A donor at the centre of a square quantum well

An electron between hard walls at z = 0 and 1.5 has H = ½p² − 1/r, with r measured from z = 0.75 on the axis, in effective atomic units. In the continuum, enclose E, the second level with L_z = 0 that is even about the midplane, measured from (2/9)π².

Bounds are rounded outwards (lower ones down, upper ones up), with the costs Δ rounded down, and θ and the lowest K up. Percentages come from the printed bounds, and the one after “at most” is rounded up.

With ρ the distance in the plane, 1/r ≤ 1/ρ gives the two-dimensional level n = 3/2, E ≥ −2/9.

Subband n is sin(nπz/1.5). The next six subbands of even parity, 3, 5, 7, 9, 11 and 13, cost 8, 24, 48, 80, 120 and 168 times (2/9)π² more than the lowest, or at least Δ = 17.5, 52.6, 105, 175, 263 and 368. Hydrogen's ground state gives ⟨1/r⟩ ≤ √(2⟨K⟩) for the whole kinetic energy K. The ratio of that bound to K's excess over the threshold falls as K grows. So in the higher subbands it is greatest at their lowest K, about 19.8, where it's √39.6/17.5 ≤ θ = 0.36. So 0.64Δ is left after the attraction. Let V(ρ) be the elements of 1/r from the lowest subband, with V₁ the diagonal one. Keeping that subband alone, the planar well of depth V₁ bounds E from above. Completing a square with each higher subband's remaining cost gives the deeper well W = V₁ + ΣV²/(0.64Δ), which bounds it from below. The table shows three of the V. Its W sums five, unrounded, and charges the rest of the variance to the sixth Δ.
ρ | 1/ρ | V₁ | V to 3 | V to 5 | V to 7 | variance of 1/r | W | 0.98/ρ + 0.006
0.06 | 16.7 | 6.44 | −3.3 | 2.0 | −1.4 | 19 | 7.60 | 16.3
0.1 | 10.0 | 5.15 | −2.2 | 1.1 | −0.63 | 6.7 | 5.63 | 9.81
0.2 | 5.00 | 3.51 | −1.0 | 0.29 | −0.12 | 1.1 | 3.61 | 4.91
0.3 | 3.33 | 2.67 | −0.54 | 0.088 | −0.029 | 0.30 | 2.70 | 3.27
0.6 | 1.67 | 1.54 | −0.13 | −0.0037 | −0.0034 | 0.017 | 1.54 | 1.64
1 | 1.00 | 0.967 | −0.036 | −0.0041 | −0.0015 | 0.0013 | 0.967 | 0.986
2 | 0.500 | 0.496 | −0.0051 | −8.4e-4 | −2.9e-4 | 2.7e-5 | 0.496 | 0.496
3 | 0.333 | 0.332 | −0.0015 | −2.7e-4 | −9.4e-5 | 2.5e-6 | 0.332 | 0.333
6 | 0.167 | 0.166 | −2.0e-4 | −3.6e-5 | −1.3e-5 | 4.0e-8 | 0.166 | 0.169
10 | 0.100 | 0.100 | −4.3e-5 | −7.9e-6 | −2.7e-6 | 1.9e-9 | 0.100 | 0.104
The last column is proved to exceed W, so E ≥ −0.006 − 0.98²/(2·1.5²) ≥ −0.220. The mean squared separation along z is 2.25·(1/12 − 0.5/π²) ≈ 0.0735, so far out V₁ ≈ 1/ρ − 0.0368/ρ³.

Fine staircases put V₁'s level between −0.17534 and −0.17476, so E ≤ −0.17476. All the V² add up to the variance of 1/r in the lowest subband, so W's sum can stop after a few terms, with the remainder charged to the next Δ:
terms | next Δ | lower | gap/binding | seconds
0 | 17.5 | −0.18086 | 3.5% | 0.6
1 | 52.6 | −0.17895 | 2.4% | 0.7
2 | 105 | −0.17864 | 2.2% | 0.7
3 | 175 | −0.17855 | 2.2% | 0.7
5 | 368 | −0.17849 | 2.1% | 0.7
So one subband misses at most 2.2% of the binding energy, which is taken at the upper bound. The staircases' own error is 16% of the last gap.

The one-subband state has ⟨ρ⟩ ≈ 4.40 and ⟨V₁⟩ ≈ 0.324, and ⟨V²⟩/Δ is 0.029/17.5 ≈ 0.0017 for 3, 0.0089/52.6 ≈ 1.7e-4 for 5, 0.0046/105 ≈ 4.4e-5 for 7, 0.0027/175 ≈ 1.5e-5 for 9 and 0.0018/263 ≈ 6.8e-6 for 11 (uncertified).

Scaling the whole geometry, with each E measured from its own subband:
width | θ | lower | upper | gap/binding
0.45 | 0.11 | −0.199977 | −0.199412 | 0.28%
0.9 | 0.22 | −0.18816 | −0.18664 | 0.81%
1.2 | 0.29 | −0.18267 | −0.18020 | 1.4%
1.5 | 0.36 | −0.17849 | −0.17476 | 2.1%
1.8 | 0.44 | −0.17558 | −0.17002 | 3.3%